Ground-state bootstrap of a Kerr oscillator with three-photon driving

A bosonic mode a has, with no cut-off on the number of quanta,
  H = a†²a² + a†a − 0.25(a†³ + a³) + 0.5(a†²a + a†a²).
Bound its lowest eigenvalue E₀ on both sides.

Bounds, including derived ones, are rounded outwards (lower ones down, upper ones up). Widths and growth factors come from the printed numbers.

Means are taken in a ground state, averaged over complex conjugation, so they are real. The equation of motion is
  [a, H] = 2a†a² − 0.75a†² + a†a + 0.5a² + a
For y(m, n) = ⟨a†ᵐaⁿ⟩, stationarity is the recursion
  2(m − n) y(m + 1, n + 1) + 0.75n y(m + 2, n − 1) + 0.5(m − 2n) y(m + 1, n) + 0.5(2m − n) y(m, n + 1) − 0.75m y(m − 1, n + 2) + (m − n)(m + n) y(m, n) + 0.75n(n − 1) y(m + 1, n − 2) − 0.5n(n − 1) y(m, n − 1) + 0.5m(m − 1) y(m − 1, n) − 0.75m(m − 1) y(m − 2, n + 1) + 0.25n(n − 2)(n − 1) y(m, n − 3) − 0.25m(m − 2)(m − 1) y(m − 3, n) = 0
Some of its first cases, as ⟨[O, H]⟩ = 0, are
  O = a: 2⟨a†a²⟩ − 0.25⟨a²⟩ + ⟨a†a⟩ + ⟨a⟩ = 0
  O = a²: 4⟨a†a³⟩ + ⟨a³⟩ + 0.5⟨a†a²⟩ + 4⟨a²⟩ − 0.5⟨a⟩ = 0
  O = a†a²: 2⟨a†²a³⟩ + 0.75⟨a⁴⟩ − 1.5⟨a†a³⟩ + 1.5⟨a†²a²⟩ + 3⟨a†a²⟩ − 1.5⟨a²⟩ + ⟨a†a⟩ = 0
  O = a³: 6⟨a†a⁴⟩ + 1.5⟨a⁴⟩ + 3⟨a†a³⟩ − 2.25⟨a†²a²⟩ + 9⟨a³⟩ + 3⟨a²⟩ − 4.5⟨a†a⟩ − 1.5 = 0
No operator lowers the ground energy, so ⟨O†[H, O]⟩ ≥ 0:
  O = a: −2⟨a†²a²⟩ + 0.75⟨a³⟩ − 1.5⟨a†a²⟩ − ⟨a†a⟩ ≥ 0
  O = a†: 2⟨a†²a²⟩ − 0.75⟨a³⟩ + 1.5⟨a†a²⟩ + 5⟨a†a⟩ + 2⟨a⟩ + 1 ≥ 0
  O = a†a: 2.25⟨a³⟩ − 0.5⟨a†a²⟩ ≥ 0
  O = a²: −4⟨a†³a³⟩ + 1.5⟨a†a⁴⟩ − 3⟨a†²a³⟩ − 4⟨a†²a²⟩ + 1.5⟨a³⟩ − ⟨a†a²⟩ ≥ 0
  O = a†²: 4⟨a†³a³⟩ − 1.5⟨a†a⁴⟩ + 3⟨a†²a³⟩ + 28⟨a†²a²⟩ − 4.5⟨a³⟩ + 15⟨a†a²⟩ + 40⟨a†a⟩ + 12⟨a⟩ + 8 ≥ 0

For a short certificate, H equals −0.053 + v†Gv, where the positive pivots of G's Gaussian elimination show that it is a sum of squares:
  v = (a², a†², a, a†, 1), G = [0.993083, 0, 0.503741, −0.1816, 0.05389; 0, 0.006917, −0.0684, −0.003741, 0.000954; 0.503741, −0.0684, 0.936952, −0.054844, 0.01786; −0.1816, −0.003741, −0.054844, 0.03538, −0.010378; 0.05389, 0.000954, 0.01786, −0.010378, 0.003786], pivots ≈ 0.99, 0.0069, 0.0050, 1.3×10⁻⁴, 7.3×10⁻⁴
So E₀ ≥ −0.053.

By themselves, squares O†O with O above degree 2 add nothing, since their leading terms can't cancel. They count in the rows that impose both ⟨O†O⟩ ≥ 0 and ⟨O†[H, O]⟩ ≥ 0. The table has the least and greatest ⟨H⟩ that the constraints allow, for all O up to a degree, from exactly checked semidefinite duals. The width between them is relative to 0.0501, the best upper bound's gain over the best coherent state, whose energy is about 0.

constraints | free moments | lower | upper | width | seconds
squares only | 8 | −0.05055 | none | — | 0.02
both, degree 2 | 8 | −0.05055 | −0.0325 | 0.36 | 0.03
both, degree 3 | 11 | −0.050151 | −0.0441 | 0.12 | 0.06
both, degree 4 | 14 | −0.0501097458 | −0.0501097447 | 2.2×10⁻⁸ | 0.1

A trial state with 70 oscillator states gives E₀ ≤ −0.0501097456. With constraints left out at degree 3, each bound's distance from the opposite end of the best interval, [−0.0501097458, −0.0501097456], grows by the factor in brackets:

restriction | lower | upper
O above degree 2 only annihilates | −0.05054 (×10) | −0.0402 (×1.6)
O above degree 2 has at most one creation operator | −0.05034 (×5.6) | −0.0402 (×1.6)
⟨O†[H, O]⟩ ≥ 0 only to degree 2, stationarity kept | −0.05030 (×4.6) | −0.0402 (×1.6)
⟨O†O⟩ only to degree 2 | −0.05055 (×11) | −0.0353 (×2.5)

With ⟨H⟩ at most the trial state's energy, the constraints bound other means, beside uncertified values.

mean of | certified at degree 3 | an optimum with squares only
a†a | [0.02393, 0.02418] | 0.024
a†²a² | [0.04695, 0.04735] | 0.049
a† + a | [−0.00015, 0.00007] | 0.00081
a†² + a² | [−0.10080, −0.10026] | −0.10

The vacuum gives E₀ ≤ 0. On the Fock states |0⟩, |2⟩, |3⟩, |4⟩,
  H = [0, 0, −0.25√6, 0; 0, 4, √3, 0; −0.25√6, √3, 9, 3; 0, 0, 3, 16],
and the vector (1, −0.03, 0.08, −0.01) gives E₀ ≤ −0.0479. The ratio ⟨a†²a²⟩/⟨a†a⟩² is in [80.3, 82.7], so the quanta are bunched. The variance of a + a† is in [0.9470, 0.9481], below the vacuum's 1.